Three-index conditions on a few orbitals: H₂PSeH with P–Se at 3.9 Å, (8e, 8o)

The model geometry is Cs, with these bond lengths in Å: P–Se 2.27; P–H1, P–H2 1.42; Se–H3 1.47. Angles: H1–P–Se 97°, H3–Se–P 93°. Dihedral: H1–P–Se–H3 133°. From there P–Se is set to 3.9 Å, the pieces moving rigidly. H is the Coulomb Hamiltonian of 8 electrons in the 8 natural orbitals of a ¹A′ CASSCF/cc-pVDZ solution, with 22 inner orbitals (16 a′, 6 a″) kept full. This finite model is defined by its integrals in double precision, and its lower bounds say nothing about the continuum.

Orbitals (Cs labels; main atomic weights):
1 (a′): σ(P–H); P 3p 50%, H1/H2 1s 44%
2 (a″): σ(P–H); H1/H2 1s 53%, P 3p 45%
3 (a′): σ(Se–H3); Se 4p 55%, H3 1s 43%
4 (a′): σ(P–Se); Se 4p 52%, P 3p 48%
5 (a′): σ*(P–Se); P 3p 52%, Se 4p 48%
6 (a′): σ*(Se–H3); H3 1s 50%, Se 4p 41%
7 (a″): σ*(P–H); P 3p 51%, H1/H2 1s 46%
8 (a′): σ*(P–H); H1/H2 1s 51%, P 3p 32%

The determinant Φ with occupations |22220000⟩ lies at −2742.1524 hartree. E is H's lowest singlet eigenvalue, in millihartree (mEh) from there, and −E will be called the correlation energy. On which orbitals must T1 and T2′ be imposed to mend the DQG lower bound?

Energy bounds are rounded outwards (lower ones down, upper ones up). The gaps and percentages that follow come from the printed numbers.

⟨H⟩ is linear in the one- and two-electron density matrices (the moments), so its minimum under conditions that every state obeys is a lower bound, here certified in interval arithmetic. The minimizing moments are called the optimum. With annihilators a, occupations n = a†a and their total N, ⟨B†B⟩ ≥ 0 for any linear combination B of monomials aa (D), a†a† (Q) or a†a (G). For aaa (T1) or a†aa (T2), the three-electron terms cancel in ⟨B†B + BB†⟩ ≥ 0. T2′ is ⟨B†B + CC†⟩ ≥ 0, where C is of type a†aa and B adds single annihilators to it. The moments are spin-invariant, and obey the sum rules ⟨X(N − 8)⟩ = ⟨XS_z⟩ = 0 for X = 1 or a†a.

Full CI (924 ¹A′ functions) gives a state Ψ with the leading weights |22220000⟩ 0.655, |22202000⟩ 0.305, |22020200⟩ 0.0095, |11220011⟩ 0.0065, |22002200⟩ 0.0045, |20220020⟩ 0.0033 and occupations 1.979, 1.973, 1.970, 1.362, 0.638, 0.030, 0.024, 0.024. Ψ proves E ≤ −143.7467 and is numerically exact, so a lower bound's gap to that is its own slack. DQG gives E ≥ −147.62 in 0.5 s, a gap of 3.8733 mEh, or 2.7% of the correlation energy.

Restricted to k orbitals, T1 and T2′ are matrices with one row for each operator, or k(2k² − k + 1) spin-adapted rows. The DQG optimum, with (uncertified) occupations 1.975, 1.973, 1.968, 1.381, 0.619, 0.031, 0.027, 0.025, violates them by over 10⁻⁵ on 13 of the 28 pairs, 55 of the 56 triples and 70 of the 70 quadruples of orbitals. An eigenvalue is the least value of a condition's mean square over B with coefficients of norm 1. Each line below adds the conditions on one of the most violated sets to DQG, or on all sets of a size at once, as separate matrices.
orbitals | rows | lowest eigenvalue | E ≥ | DQG gap closed
{2,4} | 14 | −0.0019 | −147.61 | 0.3%
{1,3} | 14 | −0.00093 | −147.61 | 0.3%
{1,3,6} | 48 | −0.0083 | −147.61 | 0.3%
{3,6,7} | 48 | −0.0062 | −147.60 | 0.5%
{3,5,6} | 48 | −0.0053 | −147.36 | 6.7%
{1,3,6,7} | 116 | −0.014 | −147.60 | 0.5%
{3,4,5,6} | 116 | −0.011 | −146.77 | 22%
{1,3,6,8} | 116 | −0.010 | −147.57 | 1.3%
{1,3,5,6} | 116 | −0.0087 | −147.35 | 7.0%
all pairs | 392 | – | −147.57 | 1.3%
all triples | 2688 | – | −146.80 | 21%
all quadruples | 8120 | – | −144.744 | 74%

Now grow the best of those quadruples, 3 [σ(Se–H3)], 4 [σ(P–Se)], 5 [σ*(P–Se)] and 6 [σ*(Se–H3)], by adding each time the orbital that exposes the lowest eigenvalue. The DQG optimum violates T1 on the set. For B = a₆↓a₄↑a₃↑ (braces are anticommutators), {B†, B} = n₃↑n₄↑n₆↓ + (1−n₃↑)(1−n₄↑)(1−n₆↓) = 1 − n₃↑ − n₄↑ − n₆↓ + n₃↑n₄↑ + n₃↑n₆↓ + n₄↑n₆↓ has the rounded mean 0.000 in Ψ, but −0.004 in that optimum.
The DQG optimum violates T2′ on the set. For B = a†₅↓a₆↑a₃↑, {B†, B} = n₃↑(1−n₅↓)n₆↑ + (1−n₃↑)n₅↓(1−n₆↑) = n₅↓ − n₃↑n₅↓ + n₃↑n₆↑ − n₅↓n₆↑ has the rounded mean 0.000 in Ψ, but −0.004 in that optimum. With 116 rows on {3,4,5,6} (0.6 s), E ≥ −146.77: 22% of the DQG gap is closed.

Adding orbital 1, 2, 7 or 8 would expose an eigenvalue of −0.0061, −0.0039, −0.0045 or −0.0041, so 1 [σ(P–H)] is next. The previous optimum violates T1 on the enlarged set. Take B₁ = a₅↑a₁↓a₁↑ and B₂ = a₅↑a₄↓a₄↑.
rounded mean of | Ψ | optimum
{B₁†, B₁} = n₁↑n₁↓n₅↑ + (1−n₁↑)(1−n₁↓)(1−n₅↑) = 1 − n₁↑ − n₁↓ − n₅↑ + n₁↑n₁↓ + n₁↑n₅↑ + n₁↓n₅↑ | 0.3167 | 0.3101
{B₂†, B₂} = n₄↑n₄↓n₅↑ + (1−n₄↑)(1−n₄↓)(1−n₅↑) | 0.0000 | 0.0001
{B₁†, B₂} = [n₅↑ + (1−n₅↑)]a†₁↑a†₁↓a₄↓a₄↑ = a†₁↑a†₁↓a₄↓a₄↑ | 0.0021 | 0.0217
For B = B₁ − 9B₂, the last column gives ⟨B†B + BB†⟩ = 0.3101 + 81×0.0001 − 18×0.0217 = −0.0724, against 0.2789 in Ψ.
The previous optimum violates T2′ on the enlarged set. Take B₁ = a†₅↓a₄↑a₁↑ and B₂ = a†₁↓a₅↑a₄↑.
rounded mean of | Ψ | optimum
{B₁†, B₁} = n₁↑n₄↑(1−n₅↓) + (1−n₁↑)(1−n₄↑)n₅↓ = n₅↓ + n₁↑n₄↑ − n₁↑n₅↓ − n₄↑n₅↓ | 0.6765 | 0.6840
{B₂†, B₂} = (1−n₁↓)n₄↑n₅↑ + n₁↓(1−n₄↑)(1−n₅↑) | 0.0008 | 0.0004
{B₁†, B₂} = [n₄↑ + (1−n₄↑)]a†₁↑a†₁↓a₅↓a₅↑ = a†₁↑a†₁↓a₅↓a₅↑ | −0.0031 | −0.0321
In the last column the cross term's size exceeds the Cauchy–Schwarz limit √(0.6840×0.0004) = 0.0165. For B = B₁ + 14B₂, ⟨B†B + BB†⟩ = 0.6840 + 196×0.0004 − 28×0.0321 = −0.1364, against 0.7465 in Ψ. With 230 rows on {1,3,4,5,6} (0.9 s), E ≥ −146.54: 28% of the DQG gap is closed.

Adding orbital 2, 7 or 8 would expose an eigenvalue of −0.0064, −0.0028 or −0.0084, so 8 [σ*(P–H)] is next. The previous optimum violates T1 on the enlarged set. Take B₁ = a₈↑a₆↓a₃↑ and B₂ = a₈↓a₆↑a₃↑.
rounded mean of | Ψ | optimum
{B₁†, B₁} = n₃↑n₆↓n₈↑ + (1−n₃↑)(1−n₆↓)(1−n₈↑) = 1 − n₃↑ − n₆↓ − n₈↑ + n₃↑n₆↓ + n₃↑n₈↑ + n₆↓n₈↑ | 0.0003 | −0.0001
{B₂†, B₂} = n₃↑n₆↑n₈↓ + (1−n₃↑)(1−n₆↑)(1−n₈↓) | 0.0004 | −0.0003
{B₁†, B₂} = [n₃↑ + (1−n₃↑)]a†₆↓a†₈↑a₈↓a₆↑ = a†₆↓a†₈↑a₈↓a₆↑ | 0.0000 | 0.0008
The last column's −0.0003 for B₂ is already impossible, and the cross term makes it worse. For B = B₁ − B₂, ⟨B†B + BB†⟩ = −0.0001 − 0.0003 − 2×0.0008 = −0.0020, against 0.0007 in Ψ.
The previous optimum violates T2′ on the enlarged set. Take B₁ = a†₁↓a₄↓a₄↑ and B₂ = a†₈↑a₅↑a₄↑.
rounded mean of | Ψ | optimum
{B₁†, B₁} = (1−n₁↓)n₄↑n₄↓ + n₁↓(1−n₄↑)(1−n₄↓) = n₁↓ − n₁↓n₄↑ − n₁↓n₄↓ + n₄↑n₄↓ | 0.3203 | 0.3134
{B₂†, B₂} = n₄↑n₅↑(1−n₈↑) + (1−n₄↑)(1−n₅↑)n₈↑ | 0.0017 | 0.0000
{B₁†, B₂} = [n₄↑ + (1−n₄↑)]a†₄↓a†₈↑a₅↑a₁↓ = a†₄↓a†₈↑a₅↑a₁↓ | 0.0139 | 0.0242
In the last column B₂ has a mean square of about zero, which by Cauchy–Schwarz leaves no room for such a cross term. For B = B₁ − 8B₂, ⟨B†B + BB†⟩ = 0.3134 + 64×0.0000 − 16×0.0242 = −0.0738, against 0.2067 in Ψ. With 402 rows on {1,3,4,5,6,8} (2.2 s), E ≥ −145.81: 47% of the DQG gap is closed.

Adding orbital 2 or 7 would expose an eigenvalue of −0.0035 or −0.0027, so 2 [σ(P–H)] is next. With 644 rows on {1,2,3,4,5,6,8} (3.1 s), E ≥ −145.437: 56% of the DQG gap is closed.

Orbital 7 [σ*(P–H)] comes last. With 968 rows on {1,2,3,4,5,6,7,8} (6.1 s), E ≥ −143.7592: 99.7% of the DQG gap is closed, and 0.0125 mEh (0.0087% of the correlation energy) is left.

So 7 of the 8 orbitals, with 67% of the rows, bring 57% of what all 8 gain.